The dipole moment μ_z of BP⁻ from energy bounds alone

BP⁻ has a bond of 1.69 Å, with z pointing from B to P. Ĥ is the Coulomb Hamiltonian of 9 electrons (12 more are frozen) in 8 orbitals: 5σ² 6σ² 2π⁴ 7σ¹ of Hartree–Fock (ROHF) in aug-cc-pVDZ, and the 3 virtual combinations closest to the STO-3G space. Its rounded integrals define a finite-basis problem, not the continuum one. Energies are in mEh, with totals counted from E(ROHF) = −365.347 Eh. The spin-averaged Fock levels are 5σ −574 (64% on P), 6σ −234 (75% on P), 2π −96 (66% on P), 7σ 31 (92% on B), 3π 460 (66% on B) and 8σ 890 (52% on P). Percentages are uncertified weights of orbitals on atoms and, below, of vectors in excitations i → a of the ROHF determinant (only the largest are listed).

ψ is the lowest of 616 ²A₁ states (in C₂v), and A is the dipole moment μ_z, Σqz over all charges q, about the centre of nuclear charge (in D). Operators are projected on these states. Enclose ⟨A⟩ in ψ from the concavity of the lowest energy of Ĥ + λA, using a sharp floor under the second level and these trial states, found anew at each λ in fixed orbitals: configuration interaction truncated by excitation rank. Bounds are rounded outwards. Widths are taken from the printed bounds; other table entries, intermediate steps and diagnostics use unrounded values.

As exceptions, the worked example's bounds on ⟨A⟩, its δ, each λ* and ratios quoted in the text come from the printed numbers. The Ritz bound U is rounded up, and Temple's L down.

Shell by shell, ROHF gives −8.114 (frozen electrons) + 2×0.701 (5σ) − 2×2.063 (6σ) + 4×0.738 (2π) + 8.085 (7σ) ≈ 0.20. A's spectrum lies between A₋ = −21.2 and A₊ = 42.3. With ψ as a trial state, the lowest ²A₁ level of Ĥ + λ(A − 0.2) obeys E₀(λ) ≤ E₀(0) + λ(⟨A⟩ − 0.2). So ⟨A⟩ is enclosed by a Ritz bound U ≥ E₀(0) and Temple's L = E − σ²/(β − E) ≤ E₀(±λ), where E and σ are a trial state's mean energy and spread. β is the second level (at λ = 0, 75% 6σ → 7σ) rounded down, and is proved by an untimed Cholesky factorization after lifting the lowest state. λ is in mEh per D.

CISDTQ (478 functions) has U = −73.32. At λ = 5, L = −71.820 − 27.896²/(128 + 71.820) ≈ −75.72, so ⟨A⟩ ≥ 0.2 + (−75.72 + 73.32)/5 ≈ −0.3. At λ = −5, L = −79.347 − 21.785²/(71 + 79.347) ≈ −82.51, so ⟨A⟩ ≤ 0.2 + (−73.32 + 82.51)/5 ≈ 2.1.
λ | E | σ | β | L | ⟨A⟩
−20 | −133.38 | 23.8 | −29 | −138.80 | ≤ 3.5
−10 | −90.56 | 19.5 | 38 | −93.52 | ≤ 2.3
−5 | −79.35 | 21.8 | 71 | −82.51 | ≤ 2.1
−2 | −75.16 | 23.7 | 90 | −78.56 | ≤ 2.9
−1 | −74.15 | 24.3 | 96 | −77.63 | ≤ 4.6
0 | −73.33 | 25.0 | 102 | −76.88 | –
1 | −72.68 | 25.6 | 107 | −76.33 | ≥ −2.9
2 | −72.21 | 26.2 | 113 | −75.92 | ≥ −1.1
5 | −71.82 | 27.9 | 128 | −75.72 | ≥ −0.3
10 | −74.42 | 30.1 | 149 | −78.47 | ≥ −0.4
20 | −90.99 | 31.3 | 170 | −94.76 | ≥ −0.9

Summed over excited states, the uncertified curvature −E₀″(0) is χ = 2×1.64²/176 (75% 6σ → 7σ) + 2×3.39²/407 (48% 2π → 3π) + 2×2.41²/438 (35% 5σ → 7σ) + 2×2.60²/670 (33% 7σ → 8σ) + … ≈ 0.180. If the uncertainty δ = U − L(0) = 3.56 and χ stayed constant, ±λ would give a width of 2δ/λ + χλ, which is least, 2.3, at λ* = √(7.12/0.180) ≈ 6.3. Of the actual 2.4, rounding aside, about 57% comes from the errors of L, 39% from curvature and the rest from the error of U.

For each trial space, trying round λ in a range set by λ*, the excitation gap and A's spread, and with the width in units of 0.726, the distance from ROHF's 0.197 to the uncertified true 0.923:
trial | dimension | ms each | δ | λ* | best λ tried | lower | upper | width
ROHF | 1 | <0.1 | 850 | 97 | 20, −10 | A₋ | A₊ | 87
CIS | 12 | 0.3 | 810 | 95 | ±50 | −8 | 22 | 41
CISD | 79 | 0.4 | 63 | 26 | 50, −10 | −5 | 11 | 22
CISDT | 258 | 3 | 37 | 20 | ±20 | −1.3 | 7.6 | 12
CISDTQ | 478 | 11 | 3.6 | 6.3 | ±5 | −0.3 | 2.1 | 3.3
CISDTQ5 | 588 | 18 | 0.31 | 1.9 | ±2 | 0.62 | 1.30 | 0.94
CISDTQ56 | 614 | 20 | 0.0085 | 0.31 | ±0.2 | 0.86 | 0.99 | 0.18

From CISDTQ to CISDTQ56, δ shrinks 420-fold and the width 18-fold. The ROHF value, 0.197, is first excluded by CISDTQ5, and CISDTQ56 proves that correlation in this space raises ⟨A⟩ by 0.66 to 0.80 D. ⟨A⟩ is positive, as CISDTQ5 is the first to prove. Of the uncertified shift, 0.726, changes of occupation (chiefly 5σ −0.010, 6σ −0.026, 2π −0.106, 3π +0.116 and 8σ +0.020) supply 0.438. The other 0.288 is off-diagonal, A_pq times the density matrix, with its largest terms from 2π–3π (4×3.48×0.0344 ≈ 0.48), 7σ–8σ (2×2.15×(−0.0245) ≈ −0.11) and 6σ–7σ (2×3.09×0.0154 ≈ 0.095).

Varying B–P, with new orbitals but λ kept near its best value above, CISDTQ56 gives:
B–P | ROHF value | β − U | δ | λ | lower | upper
1.50 Å | 0.46 | 190 | 0.0037 | ±0.2 | 0.921 | 0.989
1.69 Å | 0.2 | 176 | 0.0085 | ±0.2 | 0.86 | 0.99
2.00 Å | −0.1 | 140 | 0.018 | ±0.5 | 0.78 | 0.98
2.30 Å | −0.27 | 112 | 0.013 | ±0.2 | 0.46 | 0.66
2.70 Å | −1.28 | 89 | 0.0021 | ±0.2 | −0.103 | −0.004

So ⟨A⟩ has opposite signs at 2.30 Å and 2.70 Å.